Bounds on the lowest ²Σ⁺ and ⁴Σ⁺ levels of HeH₃²⁺ (line, R = 1 bohr)

Three electrons move in the continuum around fixed nuclei: He, H(1), H(2) and H(3) lie on a line in that order, with spacing R, where R = 1. In atomic units Ĥ = h₁ + h₂ + h₃ + 1/r₁₂ + 1/r₁₃ + 1/r₂₃, with h = −∇²/2 − 2/r_He − 1/r_H(1) − 1/r_H(2) − 1/r_H(3). Energies omit the nuclear repulsion, 2·1/1 + 2/1 + 1/2 + 2/2 + 2/3 ≈ 6.167. The point group is C∞v, of whose rotations about the z axis only multiples of 45° are used to sort the states. In each of the sectors ²Σ⁺ (totally symmetric) and ⁴Σ⁺, the levels are E₀ ≤ E₁ ≤ …, with each multiplet counted once. Enclose E₀.

Bounds are rounded outwards (lower ones and ρ down, upper ones up). Percentage gaps come from the printed numbers.

The simplest bound unites the centres. With the hydrogen-like g_A = −∇²/2 − 5/r_A, h = (2/5)g_He + (1/5)g_H(1) + (1/5)g_H(2) + (1/5)g_H(3), so dropping the repulsion and filling each g's shells gives at least −28.125 for doublets (1s² 2s) and −18.75 for quartets (1s 2s 2p). The states of h below −0.551 are counted by the eigenvalues above 1 of its Birman–Schwinger kernel. Expanding that in 2024 Sturmians, with a bound on the rest, shows that eigenvalue number 32 is at most 0.977, so there are only 31: 11×σ + 6×π + 3×δ + φ. Gaussian orbitals |i⟩ approximate those, and 3×π + 5×σ + δ more allow for correlation. Bounds on their residuals prove h ≥ Σ eᵢ|i⟩⟨i| − 0.551(1 − P), where P projects on all 44. These are the main ones used below, with their radius about the centre of charge, their mean inverse distance from each kind of centre (which shows where they sit) and their e:

orbital | √⟨r²⟩ | ⟨1/r_He⟩ | ⟨1/r_H(1)⟩ | ⟨1/r_H(2)⟩ | ⟨1/r_H(3)⟩ | e
1σ | 1.19 | 1.76 | 1.31 | 0.69 | 0.41 | −4.017
2σ | 1.37 | 0.87 | 0.91 | 1.31 | 0.87 | −3.050
3σ | 1.86 | 0.72 | 0.90 | 0.78 | 1.00 | −2.064
1π | 1.79 | 0.64 | 0.72 | 0.60 | 0.44 | −1.926
4σ | 2.5 | 0.60 | 0.54 | 0.44 | 0.36 | −1.534
5σ | 2.9 | 0.46 | 0.47 | 0.60 | 0.46 | −1.316
1δ | 2.8 | 0.39 | 0.43 | 0.40 | 0.34 | −1.123
6σ | 3.5 | 0.44 | 0.48 | 0.42 | 0.43 | −1.003
1φ | 4.3 | 0.26 | 0.27 | 0.27 | 0.25 | −0.710

Without repulsion a configuration has its bare energy, the sum of its e. Bazley's projection restores part of the repulsion: by Cauchy–Schwarz, 1/r₁₂ is at least the operator that is (Q r₁₂ Q)⁻¹ on a set Q of orbital pairs and 0 elsewhere. One use of it is to split Ĥ into pairs, as half the sum of hᵢ + hⱼ + 2/rᵢⱼ. Each term is then above −6.037 (³Σ⁺) as a triplet and −6.291 (¹Σ⁺) as a singlet. That gives (3/4)(−6.037 − 6.291) ≥ −9.246 for doublets, which have on average 3/2 pairs of each kind, and (3/2)(−6.037) ≥ −9.056 for quartets, whose three pairs are all triplets. With the three projected repulsions kept together, a state with an electron outside P is only known to lie above the other two electrons' bound plus that electron's −0.551. That is a ceiling on the bounds, at −7.057 − 0.551 = −7.608 for doublets and −6.531 − 0.551 = −7.082 for quartets. With all pairs in Q, the sectors with the lowest bounds are:

sector | lowest configuration | bare | configurations | E₀ ≥
²Σ⁺ | (1σ)² 2σ | −4.017 − 4.017 − 3.050 = −11.084 | 3328 | −8.926
²Π | (1σ)² 1π | −4.017 − 4.017 − 1.926 = −9.960 | 4741 | −7.940
²Δ | (1σ)² 1δ | −4.017 − 4.017 − 1.123 = −9.157 | 3508 | ceiling
²Φ | (1σ)² 1φ | −4.017 − 4.017 − 0.710 = −8.744 | 2349 | ceiling
²Σ⁻ | 1σ (1π)² | −4.017 − 1.926 − 1.926 = −7.869 | 1968 | ceiling
⁴Σ⁺ | 1σ 2σ 3σ | −4.017 − 3.050 − 2.064 = −9.131 | 1412 | −7.580
⁴Π | 1σ 2σ 1π | −4.017 − 3.050 − 1.926 = −8.993 | 2245 | −7.453
⁴Δ | 1σ 2σ 1δ | −4.017 − 3.050 − 1.123 = −8.190 | 1628 | ceiling
⁴Σ⁻ | 1σ (1π)² | −4.017 − 1.926 − 1.926 = −7.869 | 1076 | ceiling
⁴Φ | 1σ 2σ 1φ | −4.017 − 3.050 − 0.710 = −7.777 | 1085 | ceiling

The next bare energies in ²Σ⁺ are 1σ (2σ)² at −10.117, (1σ)² 3σ at −10.098 and (1σ)² 4σ at −9.568. The next bare energies in ⁴Σ⁺ are 1σ 2σ 4σ at −8.601, 1σ 2σ 5σ at −8.383 and 1σ 2σ 6σ at −8.070. With Q limited to pairs of the lowest orbitals (22 s in all), the ceiling and the first two levels' bounds are:

orbitals | ²Σ⁺ ceiling | E₀ ≥ | E₁ ≥ | ⁴Σ⁺ ceiling | E₀ ≥ | E₁ ≥
2 | −7.703 | −9.217 | −9.097 | −7.126 | −8.640 | −8.110
3 | −7.692 | −9.065 | −8.676 | −7.104 | −8.088 | −7.870
5 | −7.686 | −9.059 | −8.670 | −7.104 | −8.088 | −7.870
8 | −7.671 | −9.039 | −8.437 | −7.101 | −7.867 | −7.685
13 | −7.666 | −9.026 | −8.306 | −7.097 | −7.659 | −7.550
18 | −7.660 | −9.014 | −8.292 | −7.094 | −7.637 | −7.297
31 | −7.656 | −9.006 | −8.281 | −7.092 | −7.627 | −7.293
37 | −7.632 | −8.967 | −8.243 | −7.087 | −7.606 | −7.281
44 | −7.608 | −8.926 | −8.213 | −7.082 | −7.580 | −7.269

For a normalized ψ of K symmetrized correlated Gaussians, λ = ⟨Ĥ⟩ is an upper bound and r = (Ĥ − λ)ψ is the residual. If λ < ρ ≤ E₁, then (Ĥ − E₀)(Ĥ − ρ) ≥ 0, which gives Temple's E₀ ≥ λ − ‖r‖²/(ρ − λ). Even with half its kinetic energy, h is certified to stay above −6.5. So with T the electrons' kinetic energy and any s > 0, Ĥ + c ≥ (T + s)/2 for c = 19.5 + s/2. Dividing the product by Ĥ + c discounts the residual's short wavelengths, and gives the weighted bound E₀ ≥ λ − μ(ρ + c)/(ρ − λ) for a certified μ ≥ 2⟨r|(T + s)⁻¹|r⟩. Both norms are rounded up far enough to cover the rounding of λ.

²Σ⁺ has ρ = −8.213, s = 5 and c = 22:

K | λ | ‖r‖² | μ | Temple's bound | weighted bound | seconds
4 | −8.638 | 8.11 | 0.264 | −27.8 | −17.203 | 0.1
8 | −8.749 | 6.19 | 0.142 | −20.3 | −12.402 | 0.2
16 | −8.802 | 4.77 | 0.0743 | −16.91 | −10.542 | 0.6
32 | −8.831 | 2.89 | 0.0281 | −13.51 | −9.458 | 1.8
64 | −8.843 | 1.73 | 0.00974 | −11.59 | −9.057 | 5.9
128 | −8.8471 | 0.972 | 0.00275 | −10.38 | −8.9069 | 23
256 | −8.8481 | 0.523 | 0.000675 | −9.672 | −8.8628 | 87

In the last row ρ − λ = 0.6351, so the weighted bound subtracts 0.000675·13.787/0.6351 ≤ 0.0147.

⁴Σ⁺ has ρ = −7.269, s = 5 and c = 22:

K | λ | ‖r‖² | μ | Temple's bound | weighted bound | seconds
4 | −7.322 | 7.03 | 0.263 | −140.0 | −80.422 | 0.1
8 | −7.444 | 4.86 | 0.128 | −35.3 | −18.219 | 0.2
16 | −7.509 | 4.24 | 0.0717 | −25.2 | −11.910 | 0.5
32 | −7.538 | 2.75 | 0.0284 | −17.8 | −9.094 | 1.7
64 | −7.551 | 1.82 | 0.00983 | −14.01 | −8.065 | 6.1
128 | −7.555 | 0.991 | 0.00279 | −11.03 | −7.699 | 23
256 | −7.5564 | 0.485 | 0.000683 | −9.25 | −7.5915 | 87

In the last row ρ − λ = 0.2874, so the weighted bound subtracts 0.000683·14.731/0.2874 ≤ 0.0351.

Here are the lower bounds together. In brackets is each one's gap to the best upper bound, relative to the ionization energy (the ion's ground energy, from a separate trial function, less this level's upper bound: −7.012 + 8.848 = 1.836 for ²Σ⁺) and the mean electron repulsion (1.476 for ⁴Σ⁺).

method | ²Σ⁺ | ⁴Σ⁺
united centres | −28.125 (1050%) | −18.75 (758%)
bare | −11.084 (122%) | −9.131 (107%)
pairs | −9.246 (22%) | −9.056 (102%)
Bazley, 44 orbitals | −8.926 (4.2%) | −7.580 (1.6%)
Temple | −9.672 (45%) | −9.25 (115%)
weighted | −8.8628 (0.80%) | −7.5915 (2.4%)
E₀ ∈ | [−8.8628, −8.8481] | [−7.580, −7.5564]

⁴Σ⁺ − ²Σ⁺ is in [1.2681, 1.3064], and the first row whose bound on ⁴Σ⁺ proves that order is "Bazley, 44 orbitals". Adding at least 6.166 for the centres puts ²Σ⁺ above −2.697, at least 0.650 above separated ground-state He + H + H⁺ + H⁺ (at most −(2 − 5/16)² − 1/2 ≤ −3.347, by a screened 1s² trial function). Adding at least 6.166 for the centres puts ⁴Σ⁺ above −1.414, at least 1.586 above separated ground-state He⁺ + H + H + H⁺ (−2 − 1/2 − 1/2 = −3). The lowest doublet is ²Σ⁺, as the same methods give ²Π ≥ −7.940 and at least −7.608 in every other sector. The lowest quartet is ⁴Σ⁺, as the same methods give ⁴Π ≥ −7.453 and at least −7.082 in every other sector. The last trial functions have these means, which are not bounds (Σ runs over the electrons or their pairs, and equivalent centres are averaged):

state | kinetic energy | r₁₂ | Σ1/rᵢⱼ | Σ1/r_He | Σ1/r_H(1) | Σ1/r_H(2) | Σ1/r_H(3)
²Σ⁺ | 4.518 | 1.99 | 2.008 | 3.829 | 3.156 | 2.630 | 1.930
⁴Σ⁺ | 4.958 | 2.47 | 1.476 | 3.153 | 2.862 | 2.602 | 2.219